Two-sided bounds on the three lowest P° levels of charges −2/3, −1/3, +1 with masses 1, 3, ∞

Particles 1, 2 and 3 have charges −2/3, −1/3, +1 and masses 1, 3, ∞, and move in continuous space. With ħ = 1,
H = p₁²/2 + p₂²/6 − 2/(3r₁) − 1/(3r₂) + 2/(9r₁₂),
where r₁ and r₂ are measured from particle 3.
The P° sector has L = 1 and odd parity. Its continuum starts at E∞ = −2/9, the 1s energy of the pair (1, 3). Enclose its lowest levels E₁ ≤ E₂ ≤ E₃, relative to the binding energies Bₖ = E∞ − Eₖ.

Bounds and the final ranges are rounded outwards (lower ends down, upper ends up). Gaps, shortfalls and percentages in the text come from the printed numbers, unless stated otherwise.

Dropping the repulsion. Removing the positive term 2/(9r₁₂) lowers every level and leaves the hydrogenic energies −2/(9n₁²) − 1/(6n₂²), of which those with both particles above 1s lie in the continuum. So E₁ ≥ −0.2638889 (1s2p), E₂ ≥ −0.2407408 (1s3p), E₃ ≥ −0.2326389 (1s4p) and E₄ ≥ −0.2288889 (1s5p). Particle 1's orbital is named first. The radial functions begin 1s ∝ exp(−(2/3)r₁), 2p ∝ r₂ exp(−0.5r₂), 3p ∝ r₂(1 − (1/6)r₂) exp(−(1/3)r₂), 4p ∝ r₂(1 − 0.25r₂ + 0.0125r₂²) exp(−0.25r₂) and 5p ∝ r₂(1 − 0.3r₂ + 0.024r₂² − 5.33e-4r₂³) exp(−0.2r₂).

Bazley's projection. Part of the repulsion can be put back: summed over the lowest j of these states, Cauchy–Schwarz gives 1/r₁₂ ≥ Σ |m⟩(D⁻¹)ₘₙ⟨n| with Dₘₙ = ⟨m|r₁₂|n⟩. For 1s2p, 1s3p, 1s4p and 1s5p,
D ≈ [5.53, −1.65, −0.673, −0.402; −1.65, 12.7, −3.69, −1.50; −0.673, −3.69, 23.1, −6.33; −0.402, −1.50, −6.33, 36.6],
(2/9)D⁻¹ ≈ [0.0425, 0.00641, 0.00258, 0.00118; 0.00641, 0.0196, 0.00373, 0.00152; 0.00258, 0.00373, 0.0109, 0.00206; 0.00118, 0.00152, 0.00206, 0.00650],
whose diagonal keeps 83%, 83%, 81% and 75% of their mean repulsions 0.0515, 0.0235, 0.0134 and 0.00863. Adding such a matrix, unrounded, to the j energies and diagonalizing gives the bounds below, for some of the j tried. States left out keep their energies, and are named in brackets where they set a bound.
j | up to | E₁ ≥ | E₂ ≥ | E₃ ≥ | E₄ ≥
1 | 1s2p | −0.2407408 (1s3p) | −0.2326389 (1s4p) | −0.2288889 (1s5p) | −0.2268519 (1s6p)
2 | 1s3p | −0.2326389 (1s4p) | −0.2288889 (1s5p) | −0.2277649 | −0.2268519 (1s6p)
3 | 1s4p | −0.2288889 (1s5p) | −0.2278314 | −0.2268519 (1s6p) | −0.2256236 (1s7p)
4 | 1s5p | −0.2278314 | −0.2268519 (1s6p) | −0.2256236 (1s7p) | −0.2248264 (1s8p)
5 | 1s6p | −0.2278314 | −0.2256236 (1s7p) | −0.2248264 (1s8p) | −0.2245433
7 | 1s8p | −0.2278314 | −0.2245433 | −0.2242799 (1s9p) | −0.2238889 (1s10p)
9 | 1s10p | −0.2278314 | −0.2245433 | −0.2235997 (1s11p) | −0.2234868
10 | 1s11p | −0.2278313 | −0.2245433 | −0.2234868 | −0.2233797 (1s12p)
11 | 1s12p | −0.2278313 | −0.2245433 | −0.2234868 | −0.2232085 (1s13p)
12 | 1s13p | −0.2278313 | −0.2245433 | −0.2234868 | −0.2230726 (1s14p)
13 | 1s14p | −0.2278313 | −0.2245433 | −0.2234868 | −0.2230168
14 | 1s15p | −0.2278313 | −0.2245433 | −0.2234868 | −0.2230168

Temple and Lehmann. Take the bound on E₄, rounded down, as ρ = −0.223017. No level lies between E₃ and ρ, so (H − E₃)(H + 0.223017) ≥ 0. Any ψ with ⟨H⟩ < −0.223017 and variance σ² then gives E₃ ≥ ⟨H⟩ − σ²/(−0.223017 − ⟨H⟩). Temple's bound uses the third Rayleigh–Ritz function, and Lehmann's the function that maximizes the right-hand side, among
ψ = [w₂P(Ω) + w₁P(Ω − 2)] exp(−0.667r₁ − 0.064r₂) + [w₁P(Ω − 1) + w₂P(Ω − 2)] exp(−0.085r₁ − r₂) + [w₂P(Ω − 2) + w₁P(Ω − 3)] exp(−0.77r₁ − 0.77r₂),
where wⱼ = xⱼ + iyⱼ, and each P(n) is any polynomial of degree n in r₁, r₂, r₁₂ (absent for n < 0). For φ = w₂ exp(−0.667r₁ − 0.064r₂), with θᵢ the angle at particle i,
Hφ/φ ≈ −0.22313 + 3.33e-4/r₁ − 0.291/r₂ + 2/(9r₁₂),
[H, r₁₂]φ/φ ≈ −5/(3r₁₂) + 0.667 cos θ₁ + 0.0213 cos θ₂ + (1/3)w₁/(w₂r₁₂),
so a factor 1 + (1/6)r₁₂ cancels φ's pole at r₁₂ = 0. The table gives the Ritz upper bound, that function's variance, the two lower bounds, and the gap from Lehmann to Ritz.
Ω | terms | Ritz | σ² | Temple | Lehmann | gap/B₃ | seconds
1 | 5 | −0.1819 | 4.74e-5 | – | – | – | 0.01
2 | 17 | −0.223275 | 1.75e-6 | −0.2301 | −0.22376 | 0.41 | 0.04
3 | 43 | −0.2233708 | 2.52e-6 | −0.2305 | −0.22353 | 0.13 | 0.1
4 | 89 | −0.2234032 | 1.16e-6 | −0.2265 | −0.223491 | 0.074 | 0.3
5 | 161 | −0.2234094 | 2.553e-7 | −0.22407 | −0.223472 | 0.053 | 1
6 | 265 | −0.2234101 | 4.27e-8 | −0.22352 | −0.223437 | 0.023 | 4
Up to Ω = 1 the Ritz value exceeds −0.223017, so no lower bound is given. Interval arithmetic certifies −0.223437 ≤ E₃ ≤ −0.2234101, and the upper bound gives the scale B₃ ≈ 0.001188.

A certificate of 10 terms:
ψ = (1 − 0.47r₂ − 0.014r₁ − 0.0064r₁₂ + 0.031r₂² + 0.00036r₂r₁₂ + 0.00095r₁r₁₂ − 0.00044r₂³ − 0.0000046r₂²r₁₂ − 0.000014r₁r₂r₁₂) w₂ exp(−0.667r₁ − 0.064r₂)
has ⟨H⟩ ≈ −0.223183 and σ² ≈ 5.86e-8. Subtracting 5.86e-8/0.000166 gives E₃ ≥ −0.22354, which is 0.11 B₃ short of the upper bound. Refitting without each term in turn, with unrounded coefficients, multiplies the shortfall by 1.0, 1.2, 1.2, 1.0, 1.8, 1.0, 1.5, 2.8, 1.0, 2.0. With so few terms the bound is still weaker than Bazley's −0.2234868.

Where the slack in E₃ is. By quadrature, each range of the larger distance holds these shares of the Ritz function's probability and variance:
max(r₁, r₂) | probability at Ω = 4 | σ² at Ω = 2 | σ² at Ω = 4
below 0.8 | < 0.1% | 1.1% | 8.3%
0.8 to 7 | 1.3% | 83.1% | 69.3%
7 to 70 | 48.8% | 13.9% | 20.1%
70 to 200 | 49.8% | 1.9% | 2.3%
above 200 | 0.1% | < 0.1% | < 0.1%

Level 2. The lower bound on E₃ now serves as ρ = −0.223437, with
ψ = [w₂P(Ω) + w₁P(Ω − 2)] exp(−0.667r₁ − 0.085r₂) + [w₁P(Ω − 1) + w₂P(Ω − 2)] exp(−0.11r₁ − r₂) + [w₂P(Ω − 2) + w₁P(Ω − 3)] exp(−0.77r₁ − 0.77r₂). Its first term has Hφ/φ ≈ −0.22365 + 3.33e-4/r₁ − 0.277/r₂ + 2/(9r₁₂).
Ω | terms | Ritz | σ² | Temple | Lehmann | gap/B₂ | seconds
1 | 5 | −0.22412 | 3.53e-6 | −0.2293 | −0.2254 | 0.60 | 0.01
2 | 17 | −0.22427 | 1.02e-5 | −0.237 | −0.22451 | 0.11 | 0.03
3 | 43 | −0.224334 | 6.40e-6 | −0.2315 | −0.224426 | 0.043 | 0.08
4 | 89 | −0.224348 | 1.62e-6 | −0.2262 | −0.224413 | 0.031 | 0.3
5 | 161 | −0.224350 | 2.66e-7 | −0.22465 | −0.224396 | 0.022 | 0.9
6 | 265 | −0.2243511 | 3.65e-8 | −0.224392 | −0.224366 | 0.0070 | 4
At Ω = 2, by the unrounded values, Lehmann gives up about 4.5e-4 in ⟨H⟩ to cut σ² from 1.02e-5 to 2.66e-7. So −0.224366 ≤ E₂ ≤ −0.2243511, and the upper bound gives the scale B₂ ≈ 0.002129.

A certificate of 9 terms:
ψ = (1 − 0.32r₂ − 0.0095r₁₂ + 0.007r₂² − 0.00023r₁r₁₂ + 0.00017r₁₂² + 0.0002r₂³ − 0.000019r₁r₂² + 0.000028r₁r₂r₁₂) w₂ exp(−0.667r₁ − 0.085r₂)
has ⟨H⟩ ≈ −0.2237263 and σ² ≈ 2.084e-7. Subtracting 2.084e-7/0.0002893 gives E₂ ≥ −0.224447, which is 0.045 B₂ short of the upper bound. Refitted without each term in turn, the shortfall grows by factors of 1.1, 1.5, 1.2, 1.1, 1.3, 1.3, 1.5, 1.0, 1.1.

Lehmann's bound on E₂ at Ω = 4, with other proved values of ρ, each rounded down, and its shortfall from the upper bound −0.2243511:
level that ρ bounds, and how | ρ | E₂ ≥ | shortfall/B₂
E₃, Bazley, j = 7 | −0.2242799 | −0.2269 | 1.2
E₃, Bazley, j = 14 | −0.223487 | −0.224511 | 0.075
E₃, as above | −0.223437 | −0.224413 | 0.029

Level 1. The lower bound on E₂, rounded down, now serves as ρ = −0.22437, with
ψ = [w₂P(Ω) + w₁P(Ω − 2)] exp(−0.667r₁ − 0.28r₂) + [w₁P(Ω − 1) + w₂P(Ω − 2)] exp(−0.38r₁ − r₂) + [w₂P(Ω − 2) + w₁P(Ω − 3)] exp(−0.77r₁ − 0.77r₂). Its first term has Hφ/φ ≈ −0.23551 + 3.33e-4/r₁ − 0.147/r₂ + 2/(9r₁₂).
Ω | terms | Ritz | σ² | Temple | Lehmann | gap/B₁ | seconds
0 | 1 | −0.22528 | 2.27e-4 | −0.48 | −0.48 | 52 | 0.01
1 | 5 | −0.22674 | 3.59e-5 | −0.242 | −0.240 | 2.7 | 0.01
2 | 17 | −0.22704 | 1.26e-5 | −0.2318 | −0.2290 | 0.40 | 0.03
3 | 43 | −0.22707 | 1.84e-6 | −0.22776 | −0.22744 | 0.076 | 0.08
4 | 89 | −0.227079 | 1.91e-7 | −0.227150 | −0.227114 | 0.0072 | 0.2
5 | 161 | −0.2270793 | 1.63e-8 | −0.2270854 | −0.2270824 | 6.4e-4 | 1
6 | 265 | −0.227079325 | 2.265e-9 | −0.22708017 | −0.22707972 | 8.1e-5 | 4
So −0.22707972 ≤ E₁ ≤ −0.227079325, and the upper bound gives the scale B₁ ≈ 0.004857.

A certificate of 8 terms:
ψ = (r₂ + 0.14r₁₂ − 0.098r₂² − 0.025r₁r₂ + 0.025r₁r₁₂ − 0.0035r₁₂² + 0.011r₂³) w₂ exp(−0.667r₁ − 0.28r₂) + (2.1) w₂ exp(−0.77r₁ − 0.77r₂)
has ⟨H⟩ ≈ −0.22646 and σ² ≈ 4.85e-6. Subtracting 4.85e-6/0.00209 gives E₁ ≥ −0.2288, which is 0.35 B₁ short of the upper bound. Refitted without each term in turn, the shortfall grows by factors of 1.9, 1.3, 1.2, 1.4, 1.4, 1.1, 2.2, 1.2. With so few terms the bound is still weaker than Bazley's −0.2278313.

What mattered for E₁. With the space at Ω = 4 restricted in one way at a time, the unrounded bounds lie this far from the unrounded Ritz value at Ω = 6, in units of B₁:
restriction | terms | Ritz above | Lehmann below
full space | 89 | 4.3e-5 | 0.0070
without exp(−0.38r₁ − r₂) | 59 | 1.9e-4 | 0.019
without exp(−0.77r₁ − 0.77r₂) | 75 | 1.4e-4 | 0.019
no r₁₂ in P | 46 | 0.016 | 0.31
even powers of r₁₂ in P | 59 | 0.0028 | 0.18
P linear in r₁₂ | 72 | 3.1e-4 | 0.072
P quadratic in r₁₂ | 84 | 4.9e-5 | 0.010
only the factor w₂ | 55 | 0.0014 | 0.049
exact cusps for each factor and exponential | 50 | 8.3e-4 | 0.049

Bazley's slack. At j = 14, with an eigenvector of about 0.732 1s3p − 0.660 1s2p − 0.17 1s4p + 0.0035 1s5p + …, the bound E₁ ≥ −0.2278313 falls short of the best upper bound by 0.15 B₁. By the unrounded bounds, adding the single state 2s2p recovers 5.1% of the shortfall, 2p2s 7.9%, 2p3s 1.0%, 2p3d 14% and 3s2p 0.43%. Adding 2s3p recovers under 0.001%. These gains needn't add, and these states together recover 27%.

What follows. Far out, particle 2 feels −1/(9r) and has reduced mass 3, so B = 0.0185185185…/ν² defines an effective quantum number ν. The last 3 columns show how far each lower bound falls short of the best upper one, divided by that level's scale.
k | Bₖ | ν | no repulsion | Bazley | Lehmann
1 | 0.004857102 to 0.004857498 | 1.952 to 1.953 | 7.6 | 0.15 | 8.1e-5
2 | 0.0021288 to 0.0021438 | 2.93 to 2.95 | 7.7 | 0.090 | 0.0070
3 | 0.0011878 to 0.0012148 | 3.90 to 3.95 | 7.8 | 0.065 | 0.023